One proton and four neutrons in the 0d5/2 shell with a Gaussian force: bounds on the lowest I = 3/2, T = 3/2 level

One proton and four neutrons occupy one j = 5/2 orbit, a finite basis of 12 states, as in the simplest model of ²¹F on a ¹⁶O core. In MeV,
H = −2 n₀ − 1.1 n₁ − 0.5 n₂ − 0.68 n₃ − 0.24 n₄ − 1.22 n₅,
where n_J counts the pairs of angular momentum J = 0, …, 5 (isospin 1 for even J, 0 for odd). The pair energies come, scaled and rounded, from an attraction ∝ exp(−r²/μ²) that acts only in even partial waves, with μ = 0.5 in units of the oscillator length. Bound E, the lowest of the two levels with total spin I = 3/2 and isospin T = 3/2.

Bounds are rounded outwards (lower ones down, upper ones up). Gaps and percentages come from the printed numbers.

⟨H⟩ depends only on the mean n_J ≥ 0, so minimizing it under any conditions that every state obeys bounds E from below. There are 5·4/2 = 10 pairs, so E ≥ 10·(−2) = −20. Written as a sum over pairs, T² fixes Y = n₀ + n₂ + n₄ at T(T + 1)/2 + 3·5·3/8 = 15/2. Likewise I² fixes X = 2 n₁ + 6 n₂ + 12 n₃ + 20 n₄ + 30 n₅ at I(I + 1) + 5·3·j(j + 1) = 15/4 + 525/4 = 135. These sum rules give −12.77, at n₀ = 9/2, n₄ = 3 and n₅ = 5/2.

The square of the rank-k multipole operator (k = 2, …, 5) can't be negative. Recoupled into pairs, it is G_k = 5 + 2 Σ R_k(J) n_J ≥ 0, with R_k(J) = −6(−1)^J{5/2 5/2 J; 5/2 5/2 k} (a 6j symbol). The isovector one (k ≥ 1) is G′_k = 15 + 2 (Σ_(J even) − 3 Σ_(J odd)) R_k(J) n_J ≥ 0. The SO(5) quasi-spin Casimir gives n₀ = [(5 − v)(13 − v)/4 + t(t + 1) − 15/4]/6 at seniority v and reduced isospin t. State counting allows (v, t) = (3, 3/2) and (3, 1/2), with n₀ = 5/6 and 1/3, so 1/3 ≤ n₀ ≤ 5/6.

Of these 11 inequalities the minimum violates four. Each step imposes the violated one that raises the bound most. Bounds come from the unrounded minima.
1. Imposing n₀ ≤ 5/6 gives E ≥ −7.68, at n₀ = 5/6, n₂ = 110/21, n₄ = 10/7 and n₅ = 5/2. In its place, G₅ (which was −4.1) would give −10.21, G₃ (which was −6.1) would give −10.40 and G′₁ (which was −3.9) would give −12.00.
2. G′₁ = 15 − (70 n₀ − 186 n₁ + 46 n₂ − 66 n₃ − 10 n₄ + 150 n₅)/35 is −27/7 there. Imposing G′₁ ≥ 0 gives E ≥ −7.49, at n₀ = 5/6, n₁ ≈ 0.301, n₂ = 445/96, n₄ = 65/32 and n₅ ≈ 2.20. In its place, G₅ (which was −0.47) would give −7.58.
Now all 11 hold. The linear program's multipliers give a certificate, in which no term after the first is negative in this sector. Using Σ n_J = 10,
H = −262/35 + (81/175) n₃ + (243/175) (5/6 − n₀) + (1/20) G′₁ + (22/25) (Y − 15/2) + (9/700) (X − 135) ≥ −262/35.
Leaving out one group at a time, the linear program falls to −8.98 without seniority and to −7.58 without the G′_k, and can spare the even-rank G_k or the odd-rank G_k.

Trial states in this sector bound E from above. One of greatest G₂, with n_J ≈ 0.74, 0.39, 3.09, 1.17, 3.67, 0.94, gives E ≤ −6.28. The best I = 3/2, T = 3/2 vector in 11 determinants (10 ms), with n_J ≈ 0.81, 0.20, 3.14, 1.34, 3.55, 0.95, gives E ≤ −6.33. The best vector's excess of 1.16 MeV over −7.49 comes from the certificate's terms (multiplier times value in the unrounded state), led by (81/175)·1.34 for n₃ (53%), (1/20)·9.78 for G′₁ (42%) and (243/175)·0.0258 for (5/6 − n₀) (3%). The other 2% is rounding.

For O of the form a†a†a† (T1) or a†a†a (T2), the three-body terms of O†O + OO† ≥ 0 cancel, which leaves 25 matrix conditions on the n_J, of size ≤ 6. Step 2 violates six, above all T2 at rank 7/2 and isospin 1/2. That one implies −27 n₀ + 201 n₁ − 35 n₂ + 201 n₃ + 37 n₄ − 57 n₅ ≥ 0, where step 2 has −174, and this cut alone gives −7.21. With all 25, a minimum (uncertified) has n_J ≈ 0.83, 0.77, 3.70, 0.00, 2.96, 1.73.
conditions | E ≥ | gap | time
sum rules | −12.77 | 366% | <1 ms
linear program | −7.49 | 66% | <1 ms
+ T1 | −7.32 | 56% | 10 ms
+ T2 | −7.19 | 49% | 30 ms
Gaps to the upper bound are shares of the 1.76 MeV spread of the pair energies. So −7.19 ≤ E ≤ −6.33 MeV, with the lower bound from the T2 row, whose own certificate isn't printed.

Nearby spins have these numbers of levels, two lower bounds and upper bound.
I | levels | linear program | + T1, T2 | E ≤
1/2 | 1 | −6.67 | −6.25 | −6.01
3/2 | 2 | −7.49 | −7.19 | −6.33
5/2 | 2 | −8.31 | −8.07 | −7.63
7/2 | 2 | −6.64 | −6.26 | −5.86
9/2 | 2 | −7.22 | −6.98 | −6.58
11/2 | 1 | −6.38 | −6.07 | −5.73
13/2 | 1 | −6.15 | −5.86 | −5.54
The lowest T = 3/2 level lies at or below −7.63. Run on all 7 possible spins, the linear program proves that it has I = 5/2, the least bound among the rest being −7.49 at I = 3/2.